Testing a local energy with a kink for a linear-plus-quartic potential on the line

(a) A particle on the line has H = −d²/dx² + V with V = 9x⁴ + 2|x| (ħ²/2m = 1). E₀ is its lowest energy. It is claimed that ξ = exp(|x| − 13x²/6) has Hξ/ξ ≥ C = 10/3 for x ≠ 0, and hence that E₀ ≥ C. Check the argument and its conclusion.
(b) As in (a), with V = 9x⁴ + 9|x|, ξ = exp(|x| − 8x²/3) and C = 13/3.

Bounds are rounded outwards (lower ones down, upper ones up). Gaps and percentages come from the rounded numbers as printed.

(a) The ground state has no node, so work among even states. By symmetry all formulas are written for x > 0.

With W = −ξ′/ξ = 13x/3 − 1 and U = V + W′ − W²,
  W′ = 13/3 and W² = 169x²/9 − 26x/3 + 1
  U = 9x⁴ − 169x²/9 + 32x/3 + 10/3
  U − 10/3 = 9x⁴ − 169x²/9 + 32x/3 = x(x − 4/5)²(9x + 52/5) + 4x(x − 1)² + 23x²/225 + 4x/375 ≥ 0
so the premise is right. But W jumps from 1 to −1 at the origin, which adds −2δ(x) to U. The argument proves only H + 2δ(x) ≥ 10/3.

The state ψ = e^(−a²x²/2) has ⟨xⁿ⁺²⟩/⟨xⁿ⟩ = (n + 1)/(2a²) and ⟨x⟩ = 1/(√π·a), and kinetic energy a²/2. So ⟨H⟩ = a²/2 + 27/(4a⁴) + 2/(√π·a), which has a minimum near a = 1.80, and a = 7/4 gives E₀ ≤ 49/32 + 1728/2401 + 8/(7√π) < 2.896. That is less than C, so the conclusion is false.

A valid lower bound. For real W(x), integrating ‖ψ′ + Wψ‖² by parts gives H = A†A + U, with A = d/dx + W and U = V + W′ − W² (W(0) = 0 leaves no boundary term). As A†A ≥ 0, E₀ ≥ inf U, and a number lies under U if the difference can be written with no negative term. With W = ax, U = 9x⁴ − a²x² + 2x + a, and inf U is largest near a = 2.50. For W = 5x/2,
  W′ = 5/2 and W² = 25x²/4
  U = 9x⁴ − 25x²/4 + 2x + 5/2
  U − 79/32 = 9x⁴ − 25x²/4 + 2x + 1/32 = x(x − 1/2)²(9x + 9) + (1/2)(x − 1/4)² ≥ 0
so E₀ ≥ 79/32 > 2.468.

So 2.468 ≤ E₀ ≤ 2.896, a gap of 15% of the zero-point energy. Numerically (uncertified) E₀ ≈ 2.8652. On the same scale the lower bound misses it by 14%, and the upper by 1.1%. C ≈ 3.3333 lies above the numerical E₀ by 16% of that scale.

(b) With W = −ξ′/ξ = 16x/3 − 1 and U = V + W′ − W²,
  W′ = 16/3 and W² = 256x²/9 − 32x/3 + 1
  U = 9x⁴ − 256x²/9 + 59x/3 + 13/3
  U − 13/3 = 9x⁴ − 256x²/9 + 59x/3 = 9x²(x − 1)² + 18x(x − 337/324)² + 1127x/5832 ≥ 0
so the premise is right. But W jumps from 1 to −1 at the origin, which adds −2δ(x) to U. The argument proves only H + 2δ(x) ≥ 13/3.

With W = bx² + ax, U = (9 − b²)x⁴ − 2abx³ − a²x² + (2b + 9)x + a, and inf U is largest near a = 4.52 and b = −1.61. For W = 9x/2 − 3x²/2,
  W′ = 9/2 − 3x and W² = 9x⁴/4 − 27x³/2 + 81x²/4
  U = 27x⁴/4 + 27x³/2 − 81x²/4 + 6x + 9/2
  U − 9/2 = 27x⁴/4 + 27x³/2 − 81x²/4 + 6x = (27/4)x²(x − 1/2)² + (81/4)x(x − 13/24)² + 15x/256 ≥ 0
so E₀ ≥ 9/2 = 4.5. That exceeds C, so the conclusion happens to be true.

Upper bound. The mean energy of any trial state is at least E₀. The state ψ = e^(−a²x²/2) has ⟨xⁿ⁺²⟩/⟨xⁿ⟩ = (n + 1)/(2a²) and ⟨x⟩ = 1/(√π·a), and kinetic energy a²/2. So ⟨H⟩ = a²/2 + 27/(4a⁴) + 9/(√π·a), which has a minimum near a = 2.03, and a = 2 gives E₀ ≤ 2 + 27/64 + 9/(2√π) = 155/64 + 9/(2√π) < 4.961.

So 4.500 ≤ E₀ ≤ 4.961, a gap of 9.3% of the zero-point energy. Numerically (uncertified) E₀ ≈ 4.9563. On the same scale the lower bound misses it by 9.2%, and the upper by 0.095%. C ≈ 4.3333 lies below the numerical E₀ by 13% of that scale.